Anticommuting sets for the XY model on a graph of five sites and five bonds

Each site has a spin ½ with Pauli matrices X, Y, Z, and a string is a product of these. Enclose the lowest eigenvalue E₀ of
  (a) H = −X₁X₂ − X₁X₃ + 3X₂X₄ + 3X₃X₄ − 2X₄X₅ + Y₁Y₂ + Y₁Y₃ − Y₂Y₄ − Y₃Y₄ − Y₄Y₅
  (b) H = −X₁X₂ − X₁X₃ − X₂X₄ − X₃X₄ − X₄X₅ − Y₁Y₂ − Y₁Y₃ − Y₂Y₄ − Y₃Y₄ − Y₄Y₅
  (c) H = −3X₁X₂ − X₁X₃ − 2X₂X₄ − X₃X₄ − X₄X₅ − Y₁Y₂ − Y₁Y₃ − 3Y₂Y₄ − 2Y₃Y₄ − 2Y₄Y₅

Bounds are rounded outwards (lower ones down, upper ones up). Percentages come from the rounded numbers as printed.

(a) Giving each term its own lowest eigenvalue, E₀ ≥ −15. These terms anticommute:
  X₁X₂ with Y₁Y₃, Y₂Y₄
  X₁X₃ with Y₁Y₂, Y₃Y₄
  X₂X₄ with Y₁Y₂, Y₃Y₄, Y₄Y₅
  X₃X₄ with Y₁Y₃, Y₂Y₄, Y₄Y₅
  X₄X₅ with Y₂Y₄, Y₃Y₄
A sum Σ aP of mutually anticommuting strings squares to Σ a², so it is at least −√(Σ a²). Splitting the terms into such groups,
  −X₁X₂ + Y₁Y₃ ≥ −√(1 + 1) = −√2
  Y₁Y₂ − X₁X₃ ≥ −√(1 + 1) = −√2
  3X₂X₄ − Y₃Y₄ ≥ −√(9 + 1) = −√10
  3X₃X₄ − Y₄Y₅ ≥ −√(9 + 1) = −√10
  −Y₂Y₄ − 2X₄X₅ ≥ −√(1 + 4) = −√5
and E₀ ≥ −2√2 − √5 − 2√10 ≥ −11.3891.

Putting a = ⟨P⟩ gives Σ⟨P⟩² ≤ 1 on any such set. These inequalities can be added with weights, even where the sets overlap. The weighted sets
  1 × {X₁X₃, Y₁Y₂}
  1 × {X₁X₂, Y₁Y₃}
  1 × {X₂X₄, Y₁Y₂}
  1 × {X₃X₄, Y₁Y₃}
  2 × {X₃X₄, Y₂Y₄}
  2 × {X₄X₅, Y₃Y₄}
  2 × {X₂X₄, Y₄Y₅}
add up to ⟨X₁X₂⟩² + ⟨X₁X₃⟩² + 3⟨X₂X₄⟩² + 3⟨X₃X₄⟩² + 2⟨X₄X₅⟩² + 2⟨Y₁Y₂⟩² + 2⟨Y₁Y₃⟩² + 2⟨Y₂Y₄⟩² + 2⟨Y₃Y₄⟩² + 2⟨Y₄Y₅⟩² ≤ 10. By Cauchy–Schwarz, with each squared coupling divided by its coefficient in that sum,
  ⟨H⟩² ≤ 10·(1 + 1 + 9/3 + 9/3 + 4/2 + 1/2 + 1/2 + 1/2 + 1/2 + 1/2) = 125,
so E₀ ≥ −5√5 ≥ −11.1804.

For an upper bound, start from the uniform mixture with X₁X₂ = X₄X₅ = 1, X₂X₄ = X₃X₄ = −1. With c = cos θ and s = sin θ, U = exp(iθG/2) has U†PU = cP + i·sPG if P anticommutes with G. Apply U in turn for
  G = Y₁Z₃X₄, c₁ = 24/25, s₁ = −7/25
  G = Y₁Z₂X₄, c₂ = 24/25, s₂ = −7/25
  G = Y₂Z₄X₅, c₃ = 40/41, s₃ = −9/41
Only products of the fixed strings have nonzero means in the starting state, so ⟨X₁X₂⟩ = c₁c₃ = 192/205, ⟨X₁X₃⟩ = c₂ = 24/25, ⟨X₂X₄⟩ = −c₂ = −24/25, ⟨X₃X₄⟩ = −c₁c₃ = −192/205, ⟨X₄X₅⟩ = c₃ = 40/41, ⟨Y₁Y₂⟩ = s₂ = −7/25, ⟨Y₁Y₃⟩ = s₁ = −7/25, ⟨Y₂Y₄⟩ = −s₃ = 9/41, ⟨Y₃Y₄⟩ = −s₁s₂s₃ = 441/25625, ⟨Y₄Y₅⟩ = 0. This gives ⟨H⟩ = −192/205 − 24/25 + 3·(−24/25) + 3·(−192/205) − 2·(40/41) − 7/25 − 7/25 − 9/41 − 441/25625 ≤ −10.3342.

Hence −11.1804 ≤ E₀ ≤ −10.3342, a gap of 8.2% of the trial energy's depth below the spectrum's mean (at 0). Numerically (uncertified) E₀ ≈ −10.5542, so the lower bound has 74% of the slack.

(b) Term by term, E₀ ≥ −10. Grouping the terms,
  −X₁X₂ − Y₁Y₃ ≥ −√(1 + 1) = −√2
  −Y₁Y₂ − X₁X₃ ≥ −√(1 + 1) = −√2
  −X₂X₄ − Y₃Y₄ ≥ −√(1 + 1) = −√2
  −X₃X₄ − Y₄Y₅ ≥ −√(1 + 1) = −√2
  −Y₂Y₄ − X₄X₅ ≥ −√(1 + 1) = −√2
and E₀ ≥ −5√2 ≥ −7.0711.

For an upper bound, start from the uniform mixture with X₁X₂ = Y₁Y₂ = X₄X₅ = Y₄Y₅ = 1. Apply U in turn for
  G = Z₁Y₂X₃, c₁ = 21/29, s₁ = 20/29
  G = X₃Z₄Y₅, c₂ = 3/5, s₂ = 4/5
  G = Z₁X₂Y₃, c₃ = 15/17, s₃ = −8/17
  G = Y₃Z₄X₅, c₄ = 15/17, s₄ = −8/17
Then ⟨X₁X₂⟩ = c₃ = 15/17, ⟨X₁X₃⟩ = s₁c₄ = 300/493, ⟨X₂X₄⟩ = s₁s₂c₄ = 240/493, ⟨X₃X₄⟩ = s₂c₃ = 12/17, ⟨X₄X₅⟩ = c₄ = 15/17, ⟨Y₁Y₂⟩ = c₁ = 21/29, ⟨Y₁Y₃⟩ = −s₃ = 8/17, ⟨Y₂Y₄⟩ = c₁s₃s₄ = 1344/8381, ⟨Y₃Y₄⟩ = −s₄ = 8/17, ⟨Y₄Y₅⟩ = c₂ = 3/5. This gives ⟨H⟩ = −15/17 − 300/493 − 240/493 − 12/17 − 15/17 − 21/29 − 8/17 − 1344/8381 − 8/17 − 3/5 ≤ −5.9916.

Hence −7.0711 ≤ E₀ ≤ −5.9916, a gap of 18% of the trial energy's depth below the spectrum's mean (at 0). Numerically E₀ ≈ −6.4225, so the lower bound has 60% of the slack.

(c) Term by term, E₀ ≥ −17. Grouping the terms,
  −3X₁X₂ − 3Y₂Y₄ ≥ −√(9 + 9) = −3√2
  −Y₁Y₂ − X₁X₃ ≥ −√(1 + 1) = −√2
  −Y₁Y₃ − X₃X₄ ≥ −√(1 + 1) = −√2
  −2X₂X₄ − 2Y₄Y₅ ≥ −√(4 + 4) = −2√2
  −2Y₃Y₄ − X₄X₅ ≥ −√(4 + 1) = −√5
and E₀ ≥ −7√2 − √5 ≥ −12.1356.

The weighted sets
  2 × {X₁X₃, Y₁Y₂}
  2 × {X₁X₂, Y₁Y₃}
  5 × {X₁X₂, Y₂Y₄}
  1 × {X₃X₄, Y₂Y₄}
  2 × {X₂X₄, Y₃Y₄}
  2 × {X₄X₅, Y₃Y₄}
  3 × {X₂X₄, Y₄Y₅}
  1 × {X₃X₄, Y₄Y₅}
add up to 7⟨X₁X₂⟩² + 2⟨X₁X₃⟩² + 5⟨X₂X₄⟩² + 2⟨X₃X₄⟩² + 2⟨X₄X₅⟩² + 2⟨Y₁Y₂⟩² + 2⟨Y₁Y₃⟩² + 6⟨Y₂Y₄⟩² + 4⟨Y₃Y₄⟩² + 4⟨Y₄Y₅⟩² ≤ 18. By Cauchy–Schwarz,
  ⟨H⟩² ≤ 18·(9/7 + 1/2 + 4/5 + 1/2 + 1/2 + 1/2 + 1/2 + 9/6 + 4/4 + 4/4) = 5094/35,
so E₀ ≥ −12.0642.

For an upper bound, start from the uniform mixture with X₁X₂ = Y₁Y₂ = Y₃Y₄ = Y₄Y₅ = 1. Apply U in turn for
  G = X₁Z₂Y₄, c₁ = 3/5, s₁ = −4/5
  G = Y₁Z₂X₄, c₂ = 12/13, s₂ = 5/13
  G = Z₁Y₂X₃, c₃ = 24/25, s₃ = 7/25
  G = X₃Z₄Y₅, c₄ = 40/41, s₄ = 9/41
Then ⟨X₁X₂⟩ = c₁ = 3/5, ⟨X₁X₃⟩ = c₂s₃ = 84/325, ⟨X₂X₄⟩ = s₂c₃c₄ + c₁s₃s₄ = 26457/66625, ⟨X₃X₄⟩ = c₂s₄ = 108/533, ⟨X₄X₅⟩ = 0, ⟨Y₁Y₂⟩ = ⟨Y₃Y₄⟩ = c₂c₃ = 288/325, ⟨Y₁Y₃⟩ = ⟨Y₂Y₄⟩ = −s₁c₄ = 32/41, ⟨Y₄Y₅⟩ = c₂c₄ = 480/533. This gives ⟨H⟩ = −3·(3/5) − 84/325 − 2·(26457/66625) − 108/533 − 288/325 − 32/41 − 3·(32/41) − 2·(288/325) − 2·(480/533) ≤ −10.6368.

Hence −12.0642 ≤ E₀ ≤ −10.6368, a gap of 13% of the trial energy's depth below the spectrum's mean (at 0). Numerically E₀ ≈ −11.0928, so the lower bound has 68% of the slack.